Relaxation rate of a facilitated spin chain with additive rates

In equilibrium the sites of an infinite chain independently hold 0 or 1, with probabilities 1/3 and 2/3. Site i is redrawn at a rate equal to the number of the sets {i − 1}, {i + 2} and {i − 2, i + 1} that hold only 1's. Bound the generator's gap Δ.

All bounds are rounded outwards (lower ones down, upper ones up). The percentage width comes from the printed bounds.

Minus the generator is H = Σhᵢ, where hᵢ = g(1 − average over site i), and the rate g depends on the context, which is written with a dot for that site. A site with 11 on its right is always mobile, so that string can spread to free any site, and only constants are invariant.

On 2 free sites (in parentheses) between fixed ones, the slowest blocks of H are
00(00,01)01 (and 1 more with this spectrum): [[2,−2], [−1,1]]/3, eigenvalues 0, 1
00(00,01,10,11)10 (and 1 more with this spectrum): [[2,0,−2,0], [0,2,0,−2], [−1,0,3,−2], [0,−1,−1,2]]/3, characteristic polynomial x(x − 1)(3x² − 6x + 2), eigenvalues 0, (3 − √3)/3, 1, (3 + √3)/3
00(00,01,10,11)11 (and 1 more with this spectrum): [[4,−2,−2,0], [−1,3,0,−2], [−1,0,5,−4], [0,−1,−2,3]]/3, characteristic polynomial x(x − 1)(3x² − 12x + 11), eigenvalues 0, 1, (6 − √3)/3, (6 + √3)/3
10(00,01,10,11)01 (and 2 more with this spectrum): [[2,−2,0,0], [−1,3,0,−2], [0,0,4,−4], [0,−1,−2,3]]/3, characteristic polynomial x(3x − 4)(3x² − 8x + 3), eigenvalues 0, (4 − √7)/3, 4/3, (4 + √7)/3
10(00,01,10,11)11 (and 1 more with this spectrum): [[4,−2,−2,0], [−1,5,0,−4], [−1,0,5,−4], [0,−2,−2,4]]/3, eigenvalues 0, 4/3, 5/3, 3
10(01,10,11)00: [[2,0,−2], [0,2,−2], [−1,−1,2]]/3, eigenvalues 0, 2/3, 4/3

On 3 free sites, the slowest blocks of H are
00(000,001,010,011,100,101,110,111)01: [[2,−2,0,0,0,0,0,0], [−1,3,0,0,0,−2,0,0], [0,0,4,−4,0,0,0,0], [0,0,−2,4,0,0,0,−2], [0,0,0,0,4,−2,−2,0], [0,−1,0,0,−1,4,0,−2], [0,0,0,0,−1,0,5,−4], [0,0,0,−1,0,−1,−2,4]]/3, characteristic polynomial x(3x − 4)(243x⁶ − 2106x⁵ + 6993x⁴ − 11160x³ + 8790x² − 3148x + 396), eigenvalues 0, 0.274, 0.503, 1.05, 4/3, …
00(000,001,010,011,100,101,110,111)10 (and 2 more with this spectrum): [[2,0,−2,0,0,0,0,0], [0,4,0,−2,0,−2,0,0], [−1,0,3,−2,0,0,0,0], [0,−1,−1,4,0,0,0,−2], [0,0,0,0,6,−2,−4,0], [0,−1,0,0,−1,6,0,−4], [0,0,0,0,−2,0,6,−4], [0,0,0,−1,0,−2,−2,5]]/3, eigenvalues 0, 0.292, 0.850, 1.26, 1.70, …
11(000,001,010,011,100,101,110,111)00: [[2,0,0,0,−2,0,0,0], [0,6,0,−2,0,−4,0,0], [0,0,6,−2,0,0,−4,0], [0,−1,−1,8,0,0,0,−6], [−1,0,0,0,3,0,−2,0], [0,−2,0,0,0,6,0,−4], [0,0,−2,0,−1,0,5,−2], [0,0,0,−3,0,−2,−1,6]]/3, eigenvalues 0, 0.297, 0.854, 1.40, 1.80, …

Upper bounds. A test function Σₓe^(ikx)uₓ gives Δ ≤ f/S, its Dirichlet form over its variance, per site. Below, [w] is 1 where the string w occurs and 0 elsewhere. For u = [000000] at k = 0, f sums probability × rate × |change|² over one direction of each move that contributes: 00000(1→0)01 4/6561 × 1/3 × 4; 00000(1→0)11 8/6561 × 1/3 × 1; 10000(1→0)01 8/6561 × 1/3 × 1; 1(1→0)00000 4/2187 × 1/3 × 1. S is the Fourier sum of the covariances at all distances, and both come from unrounded values. The best few distinct bounds from each length of string, with k the best multiple of π/2 or π/3 for each u:
u | mean | covariance at distance 0, 1, … | k | S | f | Δ ≤
[0] | 1/3 | 2/9 | 0 | 2/9 | 32/81 | 16/9
[00] | 1/9 | 8/81, 2/81 | 0 | 4/27 | 52/243 | 13/9
[01] | 2/9 | 14/81, −4/81 | π | 22/81 | 124/243 | 62/33
[000] | 1/27 | 26/729, 8/729, 2/729 | 0 | 46/729 | 44/729 | 22/23
[010] | 2/27 | 50/729, −4/729, 8/729 | π | 74/729 | 136/729 | 68/37
[0000] | 1/81 | 80/6561, 26/6561, 8/6561, 2/6561 | 0 | 152/6561 | 44/2187 | 33/38
[00000] | 1/243 | 242/59049, 80/59049, 26/59049, 8/59049, … | 0 | 158/19683 | 44/6561 | 66/79
[000000] | 1/729 | 0.00137, 0.000455, 80/531441, 26/531441, … | 0 | 1444/531441 | 44/19683 | 297/361
Optimizing u on 2, 3, 7, 9 sites (2, 4, 64, 256 parameters, 0.5 s) gives Δ ≤ 1.40, 0.902, 0.579, 0.533 at k = 0.

Lower bounds. Let εₘ be the least nonzero level of m consecutive terms with the worst fixed boundary. Terms more than 2 apart commute, so their products are ≥ 0, and ‖h‖ ≤ 3. Squaring the block and adding its translates, as Knabe did, then gives Δ ≥ (mεₘ − 2² × 3)/(m − 2), which no length below makes positive. More flexibly, a semidefinite program makes Σᵢⱼhᵢhⱼ/(m − |i − j|) − γΣhᵢ/m + Y⊗1 − 1⊗Y ≥ 0 on the block, where Y acts on the excited states of m − 1 terms, within each class of strings that they connect. Over all translates Y cancels and only distant products are missing, so H² ≥ γH and Δ ≥ γ.
m | largest matrix | εₘ ≥ | that boundary | unknowns in Y | γ | seconds
3 | 8 | 0.2741 | 00…01 | 84 | fails (≈ −0.083) | 0.06
4 | 16 | 0.2231 | 00…01 | 434 | 0.109 | 0.2
5 | 32 | 0.1930 | 01…00 | 1890 | 0.111 | 2
6 | 64 | 0.1723 | 01…00 | 7874 | 0.111 | 72
7 | 128 | 0.1588 | 01…00 | – | not run | 0.1
8 | 256 | 0.1494 | 01…00 | – | not run | 0.5

What mattered at m = 5. Each version of that inequality is limited by a worst block state (uncertified), whose products at distance 0, 1, … add up to about the best γ, in units of its energy. With Y = 0 it has 19, 2, 51, 3, 25% of its energy on successive terms, whereas Y forces equal shares.
version | % of its energy in the leading contexts | products by distance | γ
Y = 0 | 00·01: 80, 00·11: 9, 01·10: 4, 01·11: 2, the rest: 5 | 1.054, −0.124, −1.085, 0.055, 0.027 | none
no products beyond distance 2 | 11·00: 76, 01·00: 19, 11·10: 2, 01·10: 1, the rest: 2 | 1.027, −0.959, 0.036 | 0.103
full | 11·00: 76, 01·00: 20, 11·10: 2, 01·10: 1, the rest: 1 | 1.023, −0.956, 0.040, 0.003, 0.001 | 0.111

So 0.111 ≤ Δ ≤ 0.533, a width of 79% of the upper bound.